Casimir bounds for Cu₁₄ as a closed ladder of 7 rungs with crossed diagonals

All 14 sites are Cu²⁺ (s = 1/2). H = Σ J Sᵢ·Sⱼ over 35 bonds (model values, cm⁻¹):
J = 40 on 1–8, 1–9, 1–14, 2–8, 2–9, 2–10, 3–9, 3–10, 3–11, 4–10, 4–11, 4–12, 5–11, 5–12, 5–13, 6–12, 6–13, 6–14, 7–8, 7–13, 7–14
J = 30 on 1–2, 1–7, 2–3, 3–4, 4–5, 5–6, 6–7, 8–9, 8–14, 9–10, 10–11, 11–12, 12–13, 13–14
Bound E₀, the lowest of its 16,384 energies, by splitting H into solvable pieces.

Bounds are rounded outwards (lower ones down, upper ones up). Gaps, the slack and its shares come from the printed numbers.

If H is a sum of pieces, E₀ is at least the sum of their lowest eigenvalues. S(A) sums the spins on the sites A, so S(A)² = Σ s(s+1) + 2Σ Sᵢ·Sⱼ. Two such spins of sizes a and b, coupled to c (written a ⊗ b → c), have S(A)·S(B) = [c(c+1) − a(a+1) − b(b+1)]/2. Images are under the 28 symmetries generated by (2 7)(3 6)(4 5)(9 14)(10 13)(11 12), (1 8)(2 9)(3 10)(4 11)(5 12)(6 13)(7 14) and (1 2 3 4 5 6 7)(8 9 10 11 12 13 14).

Minimizing each bond, E₀ ≥ −14×30×(1/2)×(1/2 + 1) − 21×40×(1/2)×(1/2 + 1) = −945. That would need S₁·S(2,7,8,9,14) = −5×0.75 = −3.75, below its minimum −1.75.

A star is a site with some of its neighbours. A linear program shares the couplings among stars:
  10 S₁·S(2,7,8,9,14) ≥ −10×(1/2)×(5/2 + 1) = −17.5 [14 images]
  5 S₁·S(2,8,9,14) ≥ −5×(1/2)×(2 + 1) = −7.5 [28 images]
Pairs in several pieces get their full J: 2×10 + 2×5 = 30 on 1–2; 2×10 + 4×5 = 40 on 1–8, 1–9 (and pairs equivalent by symmetry). So E₀ ≥ −14×17.5 − 28×7.5 = −455. No weights do better: ⟨Sᵢ·Sⱼ⟩ = −0.25 on 1–2, 1–9; −0.75 on 1–8 (and images) obeys all such inequalities at this energy. But it makes S(1,2,8,9)² = 3 + 2×(−4×0.25 − 2×0.75) = −2, below its minimum 0.

Adding triangles and tetrahedra:
  5 S₁·S(2,9,14) ≥ −5×(1/2)×(3/2 + 1) = −6.25 [28 images]
  10 S(1,2,8,9)² ≥ 0 [7 images]
Pairs in several pieces get their full J: 20 + 2×5 = 30 on 1–2; 2×20 = 40 on 1–8; 20 + 4×5 = 40 on 1–9 (and pairs equivalent by symmetry). Subtract the squares' s(s+1) terms, 280×0.75 = 210. So E₀ ≥ −28×6.25 − 210 = −385. Bicliques such as S(1,8)·S(2,7,9,14) gain nothing.

S(A)², S(B)² and S(A)·S(B) commute, so mixed pieces are solvable too, bonded or not:
  −(105/184) S₁·S(2,3,4,8,10) + (35/368) S(2,3,4,8,10)² is least at 1/2 ⊗ 3/2 → 2: −(105/184)×(3/4) + (35/368)×(15/4) = −105/1472 [28 images]
  −(195/184) S₁·S(2,3,8,10,11) + (65/368) S(2,3,8,10,11)² is least at 1/2 ⊗ 3/2 → 2: −(195/184)×(3/4) + (65/368)×(15/4) = −195/1472 [28 images]
  −(30/23) S(1,4,12)·S(3,7,13) + (10/23) S(1,4,12)² + (10/23) S(3,7,13)² is least at 3/2 ⊗ 3/2 → 3: −(30/23)×(9/4) + (10/23)×(15/4) + (10/23)×(15/4) = 15/46 [14 images]
  (35/2) S(1,8)·S(2,7,9,14) + (1425/92) S(1,8)² + (615/184) S(2,7,9,14)² is least at 1 ⊗ 2 → 1: (35/2)×(−3) + (1425/92)×2 + (615/184)×6 = −135/92 [7 images]
  −(165/46) S₁·S₃ ≥ −(165/46)×(1/2)×(1/2) = −165/184 [14 images]
Pairs in several pieces get their full J: 2×35/2 + 4×65/184 + 4×35/184 − 2×105/184 − 2×195/184 − 3×30/23 = 30 on 1–2; 615/92 + 2×65/184 + 4×35/184 − 2×105/184 − 2×195/184 − 30/23 − 165/46 = 0 on 1–3; 2×20/23 + 2×65/184 − 2×105/184 − 30/23 = 0 on 1–4; 1425/46 + 2×615/92 + 4×65/184 + 4×35/184 − 4×105/184 − 4×195/184 = 40 on 1–8; 2×35/2 + 2×20/23 + 6×65/184 + 6×35/184 = 40 on 1–9; 615/92 + 4×65/184 + 2×35/184 − 2×105/184 − 2×195/184 − 4×30/23 = 0 on 1–10; 2×20/23 + 2×35/184 − 2×195/184 = 0 on 1–11 (and pairs equivalent by symmetry). Subtract the squares' s(s+1) terms, 385×(3/4) = 1155/4. So E₀ ≥ −28×105/1472 − 28×195/1472 + 14×15/46 − 7×135/92 − 14×165/184 − 1155/4 = −14385/46.

Any state's mean energy bounds E₀ from above. A collinear state with 2, 4, 6, 7, 9, 11, 13 down frustrates 1–8, 1–14, 2–9, 3–10, 4–11, 5–12, 6–7, 6–13, 7–13, 8–14 and gives −13×10 − 12×7.5 + 2×7.5 + 8×10 = −125. In a coupled state Sᵢ acts as gᵢS(A) (projection theorem), with g = 1 at first. Joining A to B adds the energy K times the product S(A)·S(B), where K = Σ J gᵢgⱼ over the bonds between them:
  Align S(1,8) to 1: g = 1/2, inner bonds 40×0.25 = 10.
  Align S(2,9) to 1: g = 1/2, inner bonds 40×0.25 = 10.
  Align S(3,10) to 1: g = 1/2, inner bonds 40×0.25 = 10.
  Align S(4,11) to 1: g = 1/2, inner bonds 40×0.25 = 10.
  Align S(5,12) to 1: g = 1/2, inner bonds 40×0.25 = 10.
  Align S(7,14) to 1: g = 1/2, inner bonds 40×0.25 = 10.
  S(5,12) with S₆, 1 ⊗ 1/2 → 1/2: product (0.75 − 2 − 0.75)/2 = −1, K = 30×(1/2) + 40×(1/2) = 35, energy −35; g scales by (2 − 1)/0.75 = 4/3 and −1/3.
  S(7,14) with S₁₃, 1 ⊗ 1/2 → 1/2: product (0.75 − 2 − 0.75)/2 = −1, K = 40×(1/2) + 30×(1/2) = 35, energy −35; g scales by (2 − 1)/0.75 = 4/3 and −1/3.
  S(4,11) with S(5,6,12), 1 ⊗ 1/2 → 1/2: product (0.75 − 2 − 0.75)/2 = −1, K = 2×30×(1/2)×(2/3) + 2×40×(1/2)×(2/3) = 140/3, energy −140/3; g scales by (2 − 1)/0.75 = 4/3 and −1/3.
  S(3,10) with S(4,5,6,11,12), 1 ⊗ 1/2 → 1/2: product (0.75 − 2 − 0.75)/2 = −1, K = 2×30×(1/2)×(2/3) + 2×40×(1/2)×(2/3) = 140/3, energy −140/3; g scales by (2 − 1)/0.75 = 4/3 and −1/3.
  S(1,8) with S(7,13,14), 1 ⊗ 1/2 → 1/2: product (0.75 − 2 − 0.75)/2 = −1, K = 2×30×(1/2)×(2/3) + 2×40×(1/2)×(2/3) = 140/3, energy −140/3; g scales by (2 − 1)/0.75 = 4/3 and −1/3.
  S(1,7,8,13,14) with S(2,9), 1/2 ⊗ 1 → 1/2: product (0.75 − 0.75 − 2)/2 = −1, K = 2×30×(1/2)×(2/3) + 2×40×(1/2)×(2/3) = 140/3, energy −140/3; g scales by (0.75 − 1)/0.75 = −1/3 and 4/3.
  S(1,2,7,8,9,13,14) with S(3,4,5,6,10,11,12), 1/2 ⊗ 1/2 → 0: product (0 − 0.75 − 0.75)/2 = −0.75, K = 2×30×(2/3)×(2/3) + 2×40×(2/3)×(2/3) + 2×30×(−1/27)×(2/27) + 2×40×(−1/27)×(2/27) + 40×(−1/27)×(−1/27) = 15040/243, energy −3760/81.
So E₀ ≤ 6×10 − 2×35 − 4×140/3 − 3760/81 = −19690/81, with S = 0.

method | certified E₀ | relative gap to −267.96
35 bonds | ≥ −945.00 | 253%
+ 364 stars | ≥ −455.00 | 70%
+ 35 triangles and tetrahedra | ≥ −385.00 | 44%
+ 84 bicliques | ≥ −385.00 | 44%
91 pieces as above | ≥ −312.72 | 17%
SDP, ⟨O†O⟩ ≥ 0 for O linear in the spins (7 moments, <0.1 s) | ≥ −452.22 | 69%
SDP, O quadratic (145 moments, 0.1 s) | ≥ −272.09 | 1.5%
collinear | ≤ −125.00 | 53%
coupled | ≤ −243.08 | 9.3%
diagonalization (blocks ≤ 1001, 0.7 s) | −267.97 to −267.96 | 0

Uncertified ⟨Sᵢ·Sⱼ⟩, averaged over images, in the ground state (coupled state in brackets): −0.294 (−0.309) on 1–2, 0.238 (0.214) on 1–8, −0.377 (−0.309) on 1–9. The last split's slack, −267.96 + 312.72 = 44.76, divides among its pieces by how far their means in that state (from unrounded correlations) exceed their minima:
piece | mean | minimum | share with images
−(30/23) S(1,4,12)·S(3,7,13) + (10/23) S(1,4,12)² + (10/23) S(3,7,13)² | 1.45 | 15/46 | 35%
17.5 S(1,8)·S(2,7,9,14) + (1425/92) S(1,8)² + (615/184) S(2,7,9,14)² | 0.56 | −135/92 | 32%
−(195/184) S₁·S(2,3,8,10,11) + (65/368) S(2,3,8,10,11)² | 0.086 | −195/1472 | 14%
−(165/46) S₁·S₃ | −0.51 | −165/184 | 12%
−(105/184) S₁·S(2,3,4,8,10) + (35/368) S(2,3,4,8,10)² | 0.05 | −105/1472 | 8%
Rounding makes the shares total 101%.

Diagonalization finds S = 0 for the ground state. It puts other total spins, led by 1, above −241.20, so at least 26.76 cm⁻¹ higher.